Choosing N-representability conditions beyond P, Q and G: one C=C bond and one C–C π bond of the molecule COC=C=CN

The molecule C₄H₇NO (SMILES COC=C=CN, with its heavy atoms numbered from the left). Bond lengths in Å: C3–C4, C4–C5 1.30. We keep 6 electrons in 6 atom-centred combinations of RHF/6-31G orbitals, and freeze the other 40. They are 1 = sp(C4→C5), 2 = sp(C5→C4), 3 = p(C4), 4 = p(C5), 5 = p(C3), 6 = p′(C4).

H = Σ h_pq E_pq + ½ Σ (pq|rs)(E_pq E_rs − δ_qr E_ps), where E_pq = a_p†a_q + b_p†b_q, and a and b annihilate up and down electrons. Our bounds are for this finite model, defined by these rounded integrals, with h_pq = h_qp, (pq|rs) = (qp|rs) = (rs|pq) and all others zero. Repulsion integrals under 2 were replaced by their mean field. All energies are in millihartree.
h11 = −2871, h22 = −2562, h33 = −2544, h44 = −2155, h55 = −1718, h66 = −2538, h12 = −684, h13 = −1, h14 = 2, h15 = 2, h16 = 1, h23 = 2, h24 = 4, h25 = −2, h26 = 11, h34 = −158, h35 = 3, h36 = −1, h45 = −1, h46 = 3, h56 = −147
(11|11) = 867, (11|22) = 569, (11|33) = 629, (11|44) = 416, (11|55) = 302, (11|66) = 632, (22|22) = 860, (22|33) = 413, (22|44) = 630, (22|55) = 225, (22|66) = 411, (33|33) = 604, (33|44) = 336, (33|55) = 327, (33|66) = 543, (44|44) = 607, (44|55) = 202, (44|66) = 325, (55|55) = 612, (55|66) = 339, (66|66) = 609
(12|12) = 14, (13|13) = 85, (14|14) = 3, (15|15) = 2, (16|16) = 86, (23|23) = 3, (24|24) = 77, (26|26) = 4, (34|34) = 6, (36|36) = 31, (56|56) = 6
(11|12) = 16, (11|13) = −4, (11|15) = 2, (11|16) = 4, (11|26) = −2, (11|34) = −4, (11|56) = −20, (22|12) = 10, (22|13) = −2, (22|23) = −2, (22|26) = −4, (22|34) = −6, (22|56) = −8, (33|16) = 2, (33|23) = 2, (33|26) = −2, (33|34) = −7, (33|56) = −8, (44|12) = −6, (44|26) = −2, (44|34) = −12, (44|56) = −5, (55|12) = −2, (55|13) = −2, (55|34) = −2, (55|56) = −12, (66|13) = −2, (66|16) = 5, (66|34) = −7, (66|56) = −9
(12|34) = 6, (13|14) = 6, (13|23) = 6, (13|24) = 26, (14|23) = 3, (14|24) = 4, (15|16) = −9, (16|25) = 3, (16|26) = 6, (23|24) = 7, (24|46) = −2

How cheaply can we bound the energy E of the lowest singlet to within 1.5? The variational 2-RDM (two-electron reduced density matrix) lower bound, or bootstrap, is a semidefinite program. Its unknowns are the one- and two-body moments (expectation values), and it minimizes ⟨H⟩ under conditions that the true state meets. The moments that it finds, the minimizer, need not be those of any state. They can be taken real, and averaged over spin rotations. We start with the sum rules ⟨N⟩ = 6, ⟨E_pq N⟩ = 6⟨E_pq⟩ and ⟨S²⟩ = 0, and with ⟨O†O⟩ ≥ 0 for every O that removes two electrons (the P condition), adds two (Q) or moves one (G). At each step we try further conditions, going on to larger ones, up to a limit, if none gains much. We shortlist them by their results, and from that list keep the cheapest that meets the target, or else the cheapest that gains at least half as much as the best.

For orbital 1, say, n1 = E11, q1 = n1 − 1, S1 is its spin, and s1 projects on single occupation. A configuration lists the number of electrons in each orbital. The upper bound comes from a truncated configuration-interaction (CI) trial state, here CI with a fixed number of electrons in each group of orbitals (2 in {1,2}, 2 in {3,4}, 2 in {5,6}), at −10019.54. Its main configurations, with their weights rounded down, are 111111 23.6%, 201111 10.0%, 021111 8.8%, 112011 7.5%, 111102 6.6%, 111120 5.3%. We build several such states with the help of full CI, which is affordable here, and pick one with a small error. Full CI also guides the search, by showing how much is left to gain. Numbers are computed in floating point unless they are called proved. Proved bounds are rounded outwards. Unproved energies and gains can be off by 1 in their last digit, as we round them so that they add up. Working uses the printed numbers, an expectation value given without working uses the unrounded moments, and a 0 may be a small number rounded.

Step 1. P, Q and G give −10025.02, which leaves a gap of 5.48. We show a few of the moments, rounded, in units of 10⁻⁴. We mostly pick ones that differ a lot from the trial state's, or that a test below depends on.
moment | meaning | trial state | minimizer
s5 | p(C3) singly occupied | 6621 | 6663
S1·S6 | spin correlation of sp(C4→C5) and p′(C4) | 138 | 214
S3·S5 | spin correlation of p(C4) and p(C3) | −202 | −325
S4·S6 | spin correlation of p(C5) and p′(C4) | −202 | −323
S5·S6 | spin correlation of p(C3) and p′(C4) | −4947 | −4986
E31² | a pair from sp(C4→C5) to p(C4) | 0 | −155
E42² | a pair from sp(C5→C4) to p(C5) | 0 | −149
Against the trial state, the minimizer changes the terms of H that move no electrons by −7.8. Among the others, it saves most on moving a pair from sp(C4→C5) to p(C4) (−1.3), then a pair from sp(C5→C4) to p(C5) (−1.1), then a pair from sp(C4→C5) to p′(C4) (−0.4).

Erdahl's T1 condition is ⟨O†O + OO†⟩ ≥ 0 for any sum O of products of three annihilators. The three-body terms cancel. T2 is like T1, but for products of a creator followed by two annihilators. The negative eigenvalues of the whole T1 matrix, over spin orbitals, add up to −843 in those units, with most weight on products of the orbitals 456 (7%), 356 (6%), 156 (5%) and 125 (5%). Those of T2 add up to −4086, led by 6†56 (4%), 5†56 (3%), 4†56 (3%) and 3†56 (3%).

To find the numbered tests, we scan thousands of simple inequalities at the minimizer, and pick a few that it breaks, favouring short ones with a large estimated gain. For contrast, we sometimes add one that it meets.

(1) The spin of p(C3) can couple to p′(C4) only while that holds one electron, and S5·S6 is −¾ in a singlet and ¼ in a triplet. So S5·S6 ≥ −¾ s6.
⟨¾ s6 + S5·S6⟩ = ¾(6659) + (−4986) = 8.25, so it holds. The trial state gives 18.7.

(2) An odd number of electrons in p(C4), p(C3) and p′(C4) leaves a net spin. With Y = q3 + q5 + q6 and T = S3 + S5 + S6, Y + 2Tz is odd, so its square is at least 1, and averaging over rotations gives 3Y² + 4T² ≥ 3.
⟨Y²⟩ = ⟨3 − s3 − s5 − s6 + 2 q3q5 + 2 q3q6 + 2 q5q6⟩ = 30000 − 6456 − 6663 − 6659 + 2(146) + 2(−147) + 2(−3337) = 3546
⟨T²⟩ = ⟨¾ s3 + ¾ s5 + ¾ s6 + 2 S3·S5 + 2 S3·S6 + 2 S5·S6⟩ = ¾(6456) + ¾(6663) + ¾(6659) + 2(−325) + 2(305) + 2(−4986) = 4821.5
⟨3Y² + 4T² − 3⟩ = 3(3546) + 4(4821.5) − 30000 = −76, which is impossible. The trial state gives 57. Mixing in 76/133 ≈ 57% of the trial state would repair it, so alone it can close at most that much of the gap.

(3) This tests the amplitude for moving two electrons from sp(C4→C5) and p(C3) to sp(C5→C4) and p′(C4) with the T2 operators u = E25a5 and v = E16a5, writing (u,v) for ⟨u†v + vu†⟩.
(u,u) = ⟨½ − ½ s5 − ½ q2q5⟩ = 5000 − ½(6663) − ½(−139) = 1738
(v,v) = ⟨½ − ½ q1q5 − ½ q1q6 + ½ q5q6 − 2 S1·S6⟩ = 5000 − ½(139) − ½(−140) + ½(−3337) − 2(214) = 2904
(u,v) = ⟨½ E61E25⟩ = ½(−4543) = −2271.5
For O = 4u + 3v, (O,O) = 16(1738) + 9(2904) + 24(−2271.5) = −572, which is impossible. The trial state gives 216. So alone it can close at most 572/788 ≈ 73% of the gap.

Braces limit O to some orbitals. Three sets in braces give the orbitals for each of O's three factors. Doublet or quartet limits O to that spin. We can ask that a few orbitals have a positive reduced density matrix, with only the electron numbers and spins that the other orbitals can complete. Its higher moments are new unknowns, shared with any other condition on those orbitals.
A condition's cost is its number of Lagrange multipliers: one for an equation or inequality, and r(r + 1)/2 for each spin block with r rows, which makes 2034 for P, Q and G. Its least eigenvalue is that of its matrix at the current minimizer, in the moments' units, with a row for each distinct product of operators. Its gain is the rise in the bound when we add it and solve again. A density matrix has a row for each allowed state. Higher moments are chosen to make the least eigenvalue as large as possible, even where kept conditions share them.
To search for good orbitals for a type of condition, we estimate the gains of many choices, solve with up to three of the most promising, and list the best. Other candidates may just take the orbitals of a numbered test. In all we solve with 17 conditions, and list 8.
condition | cost | least eigenvalue | gain
(3) alone | 1 | – | 0.50
(2) alone | 1 | – | 0.12
density matrix of {5,6} | 15 | −0.35 | 0.01
T2 on {1,2}†{5}{5,6} | 24 | −23 | 0.77
density matrix of {1,5,6} | 105 | −2.1 | 1.05
doublet T1 on {6}{1,3,6}{1,2,4,5,6} | 210 | −22 | 1.45
T1 on {1,2,5,6} | 220 | −27 | 1.22
quartet T2 on {3,4,5,6} | 300 | −39 | 0.98
We keep T2 on {1,2}†{5}{5,6}, and the gap falls to 4.71.

Step 2.
moment | meaning | trial state | minimizer
S3·S5 | spin correlation of p(C4) and p(C3) | −202 | −340
S3·S6 | spin correlation of p(C4) and p′(C4) | 190 | 325
S4·S6 | spin correlation of p(C5) and p′(C4) | −202 | −341
S5·S6 | spin correlation of p(C3) and p′(C4) | −4947 | −4957
E61² | a pair from sp(C4→C5) to p′(C4) | 0 | −171

The negative eigenvalues of T1 add up to −837, led by 346 (9%), 345 (8%), 356 (7%) and 456 (7%). Those of T2 add up to −3715, led by 6†56 (3%), 5†56 (3%), 5†34 (3%) and 4†56 (3%).

(4) This tests the amplitude for moving two electrons from p(C4) and p(C3) to p(C5) and p′(C4) with the T2 operators u = E36a5, v = E35a6 and w = E45a5.
(u,u) = ⟨½ − ½ q3q5 − ½ q3q6 + ½ q5q6 − 2 S3·S6⟩ = 2675
(v,v) = ⟨½ − ½ q3q5 − ½ q3q6 + ½ q5q6 − 2 S3·S5⟩ = 4004
(w,w) = ⟨½ − ½ s5 − ½ q4q5⟩ = 1726
(u,v) = ⟨−¼ + ¼ q3q5 + ¼ q3q6 − ¼ q5q6 + S3·S5 + S3·S6 − S5·S6⟩ = 3280
(u,w) = ⟨½ E63E45⟩ = −2149
(v,w) = ⟨−½ E43E65 − ½ E63E45⟩ = −2469
For O = 2u − v + w, (O,O) = 4(2675) + 4004 + 1726 − 4(3280) + 4(−2149) − 2(−2469) = −348, which is impossible. The trial state gives 91. So alone it can close at most 348/439 ≈ 79% of the gap.

We solve with 16 conditions, and list 7.
condition | cost | least eigenvalue | gain
(4) alone | 1 | – | 0.20
T2 on {3,4}†{5}{5,6} | 24 | −26 | 0.24
density matrix of {1,2,5} | 105 | −1.1 | 0.53
doublet T1 on {3,6}{3,6}{1,4,5,6} | 105 | −38 | 0.55
doublet T1 on {6}{1,3,6}{1,2,4,5,6} | 210 | −28 | 0.82
T1 on {3,4,5,6} | 220 | −44 | 0.71
quartet T2 on {3,4,5,6} | 300 | −41 | 0.68
We keep doublet T1 on {3,6}{3,6}{1,4,5,6}, and the gap falls to 4.16.

Step 3.
moment | meaning | trial state | minimizer
s2 | sp(C5→C4) singly occupied | 5483 | 5493
S3·S5 | spin correlation of p(C4) and p(C3) | −202 | −304
S4·S6 | spin correlation of p(C5) and p′(C4) | −202 | −305
E31² | a pair from sp(C4→C5) to p(C4) | 0 | −161
E61E52 | electrons from sp(C4→C5) to p′(C4) and from sp(C5→C4) to p(C3) | 0 | 226

The negative eigenvalues of T1 add up to −473, led by 126 (9%), 125 (8%), 122 (5%) and 556 (5%). Those of T2 add up to −2072, led by 5†12 (4%), 6†12 (4%), 6†56 (3%) and 5†56 (2%).

T2′ extends T2 by letting each of its two squares add its own single annihilators, on any of the same orbitals, to O.
(5) This tests the amplitude for moving two electrons from sp(C4→C5) and p(C3) to sp(C5→C4) and p′(C4) with the T2′ operators u = q1a6, v = q2a6, w = E52a1 and x = E61a1.
(u,u) = ⟨1 − s1⟩ = 4509
(v,v) = ⟨1 − s2⟩ = 4507
(w,w) = ⟨½ + ½ q1q2 − ½ q1q5 − ½ q2q5 − 2 S2·S5⟩ = 2400
(x,x) = ⟨½ − ½ s1 − ½ q1q6⟩ = 2332
(u,v) = ⟨q1q2⟩ = −4505
(u,w) = ⟨−½ E61E52⟩ = −113
(u,x) = ⟨−E61²⟩ = 152
(v,w) = ⟨−½ E61E52⟩ = −113
(v,x) = 0
(w,x) = ⟨½ E61E25⟩ = −2285
For O = 14u + 14v + 5w + 4x, (O,O) = 196(4509) + 196(4507) + 25(2400) + 16(2332) + 392(−4505) + 140(−113) + 112(152) + 140(−113) + 112(0) + 40(−2285) = −7528, which is impossible. The trial state gives 6874.

We solve with 14 conditions, and list 6.
condition | cost | least eigenvalue | gain
(5) with any coefficients | 10 | −17 | 0.15
quartet T2 on {1,2,3} | 45 | −5.8 | 0.10
density matrix of {1,2,5} | 105 | −1.1 | 0.45
doublet T1 on {1,2,5,6} | 210 | −20 | 0.72
T1 on {1,2,5,6} | 220 | −20 | 0.72
T2 on {1,5,6}†{1,2}{1,2,6} | 345 | −18 | 0.55
We keep the density matrix of {1,2,5}, and the gap falls to 3.71.

Step 4.
moment | meaning | trial state | minimizer
q2q6 | excess electrons in sp(C5→C4) times excess electrons in p′(C4) | 127 | 155
S1·S6 | spin correlation of sp(C4→C5) and p′(C4) | 138 | 180
S3·S5 | spin correlation of p(C4) and p(C3) | −202 | −294
S4·S6 | spin correlation of p(C5) and p′(C4) | −202 | −305
E31² | a pair from sp(C4→C5) to p(C4) | 0 | −195
Against the trial state, the minimizer changes the terms of H that move no electrons by −3.6. Among the others, it saves most on moving a pair from sp(C4→C5) to p(C4) (−1.7), then a pair from sp(C5→C4) to p(C5) (−1.5), then a pair from sp(C4→C5) to p′(C4) (−0.9).

The negative eigenvalues of T1 add up to −368, led by 126 (10%), 125 (7%), 345 (6%) and 346 (5%). Those of T2 add up to −1695, led by 6†12 (3%), 6†56 (3%), 5†12 (3%) and 5†56 (3%).

(6) This tests the amplitude for moving two electrons from sp(C5→C4) and p(C3) to sp(C4→C5) and p′(C4) with the T2 operators u = E61a2, v = E62a1, w = E51a1 and x = E25a2.
(u,u) = ⟨½ + ½ q1q2 − ½ q1q6 − ½ q2q6 − 2 S1·S6⟩ = 2394
(v,v) = ⟨½ + ½ q1q2 − ½ q1q6 − ½ q2q6 − 2 S2·S6⟩ = 3100
(w,w) = ⟨½ − ½ s1 − ½ q1q5⟩ = 2179
(x,x) = ⟨½ + ½ q2 + ½ s2 − 2 S2·S5⟩ = 7316
(u,v) = ⟨−¼ − ¼ q1q2 + ¼ q1q6 + ¼ q2q6 − S1·S2 + S1·S6 + S2·S6⟩ = 2730
(u,w) = ⟨−½ E12E65 − ½ E62E15⟩ = −2159
(u,x) = ⟨E61E52⟩ = 167
(v,w) = ⟨½ E62E15⟩ = −2358
(v,x) = ⟨−½ E61E52⟩ = −84
(w,x) = 0
For O = 20u − 14v + 5w − x, (O,O) = 400(2394) + 196(3100) + 25(2179) + 7316 − 560(2730) + 200(−2159) − 40(167) − 140(−2358) + 28(−84) − 10(0) = −12521, which is impossible. The trial state gives 14851.

We solve with 28 conditions, and list 11.
condition | cost | least eigenvalue | gain
(6) with any coefficients | 10 | −23 | 0.10
doublet T1 on {2,5}{2,6}{1,2,5} | 91 | −14 | 0.35
density matrix of {1,2,6} | 105 | −1.1 | 0.20
T1 on {1,2,5,6} | 220 | −17 | 0.41
T2 on {2,5,6}†{1,2}{1,5} | 276 | −12 | 0.19
quartet T2 on {3,4,5,6} | 300 | −9.2 | 0.12
T2 on {1,2,5}†{5,6}{2,5,6} | 345 | −12 | 0.25
T2′ on {1,2,6} | 606 | −8.3 | 0.09
T2′ on {1,2}†{2,5,6}{1,2,5,6} | 819 | −15 | 0.37
density matrix of {1,2,5,6} | 860 | −0.62 | 0.89
T1 on {1,2,3,4,6} | 875 | −12 | 0.75
We keep the density matrix of {1,2,5,6}, and the gap falls to 2.82.

Step 5.
moment | meaning | trial state | minimizer
s4 | p(C5) singly occupied | 6434 | 6456
S3·S5 | spin correlation of p(C4) and p(C3) | −202 | −268
S4·S6 | spin correlation of p(C5) and p′(C4) | −202 | −269
E31² | a pair from sp(C4→C5) to p(C4) | 0 | −149
E41E32 | electrons from sp(C4→C5) to p(C5) and from sp(C5→C4) to p(C4) | 0 | 206

The negative eigenvalues of T1 add up to −261, led by 345 (8%), 346 (8%), 334 (6%) and 344 (6%). Those of T2 add up to −1117, led by 4†34 (4%), 3†14 (4%), 4†23 (4%) and 3†34 (4%).

(7) This tests the amplitude for moving two electrons from sp(C4→C5) and p(C4) to sp(C5→C4) and p(C5) with the T2′ operators u = q3a2, v = q4a2, w = E14a3 and x = E23a3.
(u,u) = ⟨1 − s3⟩ = 3545
(v,v) = ⟨1 − s4⟩ = 3544
(w,w) = ⟨½ − ½ q1q3 − ½ q1q4 + ½ q3q4 − 2 S1·S4⟩ = 3627
(x,x) = ⟨½ − ½ s3 − ½ q2q3⟩ = 1478
(u,v) = ⟨q3q4⟩ = −3543
(u,w) = ⟨−½ E41E32⟩ = −103
(u,x) = ⟨−E32²⟩ = 98
(v,w) = ⟨−½ E41E32⟩ = −103
(v,x) = 0
(w,x) = ⟨½ E41E23⟩ = −2216
For O = 7u + 7v + w + x, (O,O) = 49(3545) + 49(3544) + 3627 + 1478 + 98(−3543) + 14(−103) + 14(98) + 14(−103) + 14(0) + 2(−2216) = −692, which is impossible. The trial state gives 658.

We solve with 14 conditions, and list 6.
condition | cost | least eigenvalue | gain
density matrix of {2,3,4} | 105 | −0.90 | 0.25
doublet T1 on {1,3}{2,4}{1,2,4,5} | 253 | −5.3 | 0.38
quartet T2 on {1,2,3,4} | 300 | −5.0 | 0.12
T2 on {3,5,6}†{5,6}{3,4,5} | 681 | −17 | 0.08
T2′ on {1,2,3,4}†{2,3}{3,4} | 744 | −7.0 | 0.37
T1 on {1,2,3,4,6} | 875 | −11 | 0.72
We keep doublet T1 on {1,3}{2,4}{1,2,4,5}, and the gap falls to 2.44.

Step 6.
moment | meaning | trial state | minimizer
S3·S5 | spin correlation of p(C4) and p(C3) | −202 | −230
S3·S6 | spin correlation of p(C4) and p′(C4) | 190 | 217
S4·S5 | spin correlation of p(C5) and p(C3) | 190 | 219
E31² | a pair from sp(C4→C5) to p(C4) | 0 | −127
E42² | a pair from sp(C5→C4) to p(C5) | 0 | −121

The negative eigenvalues of T1 add up to −223, led by 345 (7%), 456 (6%), 334 (6%) and 233 (6%). Those of T2 add up to −1032, led by 4†34 (5%), 3†14 (4%), 4†23 (4%) and 3†34 (4%).

We solve with 21 conditions, and list 9.
condition | cost | least eigenvalue | gain
density matrix of {1,3,4} | 105 | −0.64 | 0.08
T2 on {3,4,5}†{5}{3,5,6} | 141 | −7.6 | 0.04
T1 on {1,2,3,4} | 220 | −7.2 | 0.10
quartet T2 on {3,4,5,6} | 300 | −14 | 0.06
doublet T1 on {3,4,6}{3,4,6}{1,2,4,5,6} | 630 | −12 | 0.13
density matrix of {1,2,3,6} | 860 | −0.10 | 0.43
T1 on {1,2,3,4,6} | 875 | −8.1 | 0.34
quartet T2 on {1,2,4,6}†{1,3,4,5,6}{2,3,4,5,6} | 1830 | −7.5 | 0.28
doublet T1 | 2485 | −18 | 0.62
We keep the density matrix of {1,2,3,6}, and the gap falls to 2.01.

Step 7.
moment | meaning | trial state | minimizer
q3q5 | excess electrons in p(C4) times excess electrons in p(C3) | 109 | 128
S3·S6 | spin correlation of p(C4) and p′(C4) | 190 | 209
S4·S5 | spin correlation of p(C5) and p(C3) | 190 | 209
E31² | a pair from sp(C4→C5) to p(C4) | 0 | −109
E42² | a pair from sp(C5→C4) to p(C5) | 0 | −109
Against the trial state, the minimizer changes the terms of H that move no electrons by −0.95. Among the others, it saves most on moving a pair from sp(C4→C5) to p(C4) (−0.93), then a pair from sp(C5→C4) to p(C5) (−0.84), then a pair from sp(C4→C5) to p′(C4) (−0.57).

The negative eigenvalues of T1 add up to −211, led by 456 (7%), 356 (6%), 334 (6%) and 345 (5%). Those of T2 add up to −990, led by 4†34 (4%), 3†34 (4%), 3†56 (3%) and 4†56 (3%).

(8) This tests the amplitude for moving two electrons from p(C5) and p(C3) to p(C4) and p′(C4) with the T2 operators u = E36a5, v = E35a6, w = E46a6 and x = E36a6.
(u,u) = ⟨½ − ½ q3q5 − ½ q3q6 + ½ q5q6 − 2 S3·S6⟩ = 2893
(v,v) = ⟨½ − ½ q3q5 − ½ q3q6 + ½ q5q6 − 2 S3·S5⟩ = 3746
(w,w) = ⟨½ − ½ s6 − ½ q4q6⟩ = 1629
(x,x) = ⟨½ − ½ s6 − ½ q3q6⟩ = 1756
(u,v) = ⟨−¼ + ¼ q3q5 + ¼ q3q6 − ¼ q5q6 + S3·S5 + S3·S6 − S5·S6⟩ = 3280
(u,w) = ⟨−½ E34E65 − ½ E64E35⟩ = −2069
(u,x) = ⟨−½ E65 + ½ E65n6 − ½ E65q3 − ½ E35E63⟩ = −51
(v,w) = ⟨½ E64E35⟩ = −2255
(v,x) = ⟨½ E65n6 + ½ E35E63⟩ = −27
(w,x) = ⟨−½ E43q6⟩ = −188
For O = 19u − 12v + 8w + x, (O,O) = 361(2893) + 144(3746) + 64(1629) + 1756 − 456(3280) + 304(−2069) + 38(−51) − 192(−2255) − 24(−27) + 16(−188) = −6185, which is impossible. The trial state gives 4810.

We solve with 12 conditions, and list 6.
condition | cost | least eigenvalue | gain
(8) with any coefficients | 10 | −11 | 0.06
T2 on {3,4}†{6}{5,6} | 24 | −5.2 | 0.07
density matrix of {3,5,6} | 105 | −1.2 | 0.17
T1 on {1,3,4,5,6} | 875 | −18 | 0.16
quartet T2 on {2,3,4,5,6} | 1275 | −16 | 0.15
doublet T1 | 2485 | −19 | 0.32
We keep the density matrix of {3,5,6}, and the gap falls to 1.84.

Step 8.
moment | meaning | trial state | minimizer
S1·S5 | spin correlation of sp(C4→C5) and p(C3) | −146 | −160
S1·S6 | spin correlation of sp(C4→C5) and p′(C4) | 138 | 151
S2·S6 | spin correlation of sp(C5→C4) and p′(C4) | −145 | −160
E31² | a pair from sp(C4→C5) to p(C4) | 0 | −113
E42² | a pair from sp(C5→C4) to p(C5) | 0 | −113

The negative eigenvalues of T1 add up to −146, led by 346 (7%), 126 (7%), 456 (7%) and 345 (7%). Those of T2 add up to −713, led by 4†34 (5%), 3†34 (4%), 4†23 (4%) and 6†34 (3%).

We solve with 15 conditions, and list 9.
condition | cost | least eigenvalue | gain
T1 on {3,4,5,6} | 220 | −7.6 | 0.02
T2 on {4,5,6}†{4,5}{3,4,6} | 681 | −7.5 | 0.02
density matrix of {2,3,4,6} | 860 | −0.27 | 0.49
quartet T2 on {2,3,4,5,6} | 1275 | −8.0 | 0.02
T2 on {3,4,5,6} | 2380 | −13 | 0.03
doublet T1 | 2485 | −10 | 0.17
all of T1 | 2695 | −10 | 0.17
quartet T2 | 4095 | −13 | 0.21
T2′ on {3,4,5,6}†{1,3,4,5,6}{2,3,4,5,6} | 12856 | −18 | 0.18
The last addition has cut the gain of quartet T2 on {2,3,4,5,6} from 0.15 to 0.02. We keep the density matrix of {2,3,4,6}, and the gap falls to 1.35.

These eight additions cost 3172, and meet the target. Leaving out each addition in turn would lose 0.00, 0.00, 0.00, 0.34, 0.03, 0.34, 0.04 and 0.49. So doublet T1 on {1,3}{2,4}{1,2,4,5}, the costliest that the target can spare, could now be dropped, which would save 253 and leave a gap of 1.38. For comparison, P, Q and G would leave 2.03 with all of T1 at a cost of 2695, or 1.34 with all of T2′ at a cost of 30201.

For the conditions that we kept, the Lagrange multipliers write H as a constant plus terms with nonnegative expectation values (a sum-of-squares certificate, too long to print). Rounding them and the trial state, checking in exact arithmetic and rounding the result outwards proves −10020.89 ≤ E ≤ −10019.53.
Evaluating the certificate in the trial state shows where the remaining gap is, rounded so as to add up: 0.05 in P, 0.04 in Q, 0.06 in G, 0.20 in the density matrix of {1,2,5,6}, 0.03 in doublet T1 on {1,3}{2,4}{1,2,4,5}, 0.75 in the density matrix of {1,2,3,6}, 0.01 in the density matrix of {3,5,6} and 0.21 in the density matrix of {2,3,4,6}. The other conditions have under 0.01 each. Full CI gives −10020.79, so 1.25 of the gap is the trial state's own error.